Five s and d bosons between the U(5), O(6) and SU(3) limits: the lowest L = 4 level

In the interacting boson model of a nucleus, five bosons occupy one s and five d states. With n_d the number of d bosons, d̃_m = (−1)^m d_(−m) and T_k = [d† × d̃] coupled to rank k,
H = 20 n_d − Q·Q, Q = d†s + s†d̃ − 0.6 (√7/2) T₂,
in units of the quadrupole strength. Bound E, the lowest energy with angular momentum L = 4.

After allowing for any numerical error, bounds are rounded outwards (lower ones down, upper ones up), and gaps come from the printed numbers. In the pair matrices, diagonal elements are rounded down, and the others away from zero.

Q = 0.4 Q′ + 0.6 Q″ mixes generators of O(6) and SU(3), so Q·Q = 0.4 Q′·Q′ + 0.6 Q″·Q″ − 0.42 T₂·T₂. In the labels σ of O(6) and τ of O(5), Q′·Q′ = σ(σ + 4) − τ(τ + 3), while Q″·Q″ = C/2 − 3L(L + 1)/8 with the SU(3) Casimir C = λ² + μ² + λμ + 3λ + 3μ, and T₂·T₂ = [4n_d(n_d + 5) − 4τ(τ + 3) + L(L + 1)]/14. So at L = 4, H = f − 0.4 σ(σ + 4) − 0.3 C, with f = 20.6 n_d + 0.12 n_d² + 0.28 τ(τ + 3) + 5.1, and E is at least the sum of the parts' minima. This L allows τ = 2, 3, 4, 5 with n_d = τ, τ + 2, …, and f is least at n_d = 2, τ = 2. With σ ≤ 5 and C ≤ 10·13 (at λ = 10, μ = 0), E ≥ 49.58 − 18 − 39 ≥ −7.42. The first two parts both conserve τ, and together are tridiagonal in n_d, since σ(σ + 4) = 5·9 − P†P with P = d̃·d̃ − s². At τ = 2 the diagonal is (33.98, 81.42) and the off-diagonal −0.4·(√108), with no eigenvalue below 33.61. Next, τ = 3 has none below 55.68, τ = 4 none below 79.26 and τ = 5 none below 104.30. So E ≥ 33.61 − 39 ≥ −5.39.

H is also a sum over 10 pairs, once one-body terms are shared among 4 partners. On the pair states (s², d²) of spin 0, (sd, d²) of spin 2 and d² of spin 4, the pair Hamiltonian, rounded so that its lowest eigenvalues can only fall, is [−2.5, −4.4722; −4.4722, 7.925], [1.3425, 2.245; 2.245, 9.455] and 8.825, with lowest eigenvalues ≥ −4.1556, 0.7626 and 8.825. So E ≥ 10·(−4.1556) ≥ −41.56. Fixing ⟨L·L⟩ = 20 gives −12.06.

Squares of one-body operators can't be negative, so they can be subtracted from H first, as can any multiple of L·L − 20, which vanishes in this sector. The best choice, rounded, is O₁†·O₁ + (L·L − 20), with O₁ = −0.3 d†s + 1.4 s†d̃. The pair matrices become [−0.725, −2.5939; −2.5939, 17.945], [−0.81, 2.245; 2.245, 13.475] and −1.155, with lowest eigenvalues ≥ −1.0787, −1.1546 and −1.155. So E ≥ 10·(−1.155) ≥ −11.55. Unrounded, the bound is −10.92. Reoptimized, it falls to −12.06 without the squares of rank 2, while any other one kind can be left out to these digits.

The lowest L = 4 states of the three symmetry limits, and diagonalization (16 states), give upper bounds. The relaxations' moments are uncertified.
source | bound on E | ⟨n_d⟩ | ⟨n_d²⟩ | ⟨Q·Q⟩
U(5) vibrator | ≤ 9.39 | 2.00 | 4.00 | 30.62
O(6) γ-soft rotor | ≤ 12.40 | 2.50 | 7.00 | 37.61
SU(3) rotor | ≤ 22.91 | 3.33 | 12.06 | 43.76
diagonalization | ≤ 4.84 | 2.18 | 5.03 | 38.83
with squares (30 ms) | ≥ −10.92 | 1.04 | 5.16 | 31.74
pairs and L·L (20 ms) | ≥ −12.06 | 1.21 | 6.05 | 36.26
So −5.39 ≤ E ≤ 4.84, with the lower bound from the tridiagonal matrices. Relative to the quadrupole energy 38.83, the gaps are 32% for the separate Casimirs, 26% for the tridiagonal bound, 44% for pairs with ⟨L·L⟩ fixed and 41% with squares. Those last two fix only the mean of L·L, and mixing 2/11 of the true L = 10 level into the L = 0 one meets that at the energy (2/11)·88.25 + (9/11)·(−30.64) ≈ −9.02, which no positivity condition could exclude.

Two lower bounds and the upper bound, for even L up to 8:
L | tridiagonal | with squares | E ≤
0 | −49.79 | −30.80 | −30.64
2 | −29.44 | −24.86 | −15.01
4 | −5.39 | −10.92 | 4.84
6 | 22.29 | 12.46 | 28.81
8 | 53.52 | 45.89 | 56.68
E(2) − E(0) lies between 5.78 and 15.79, and the ratio [E(4) − E(0)]/[E(2) − E(0)] between 1.60 and 6.14.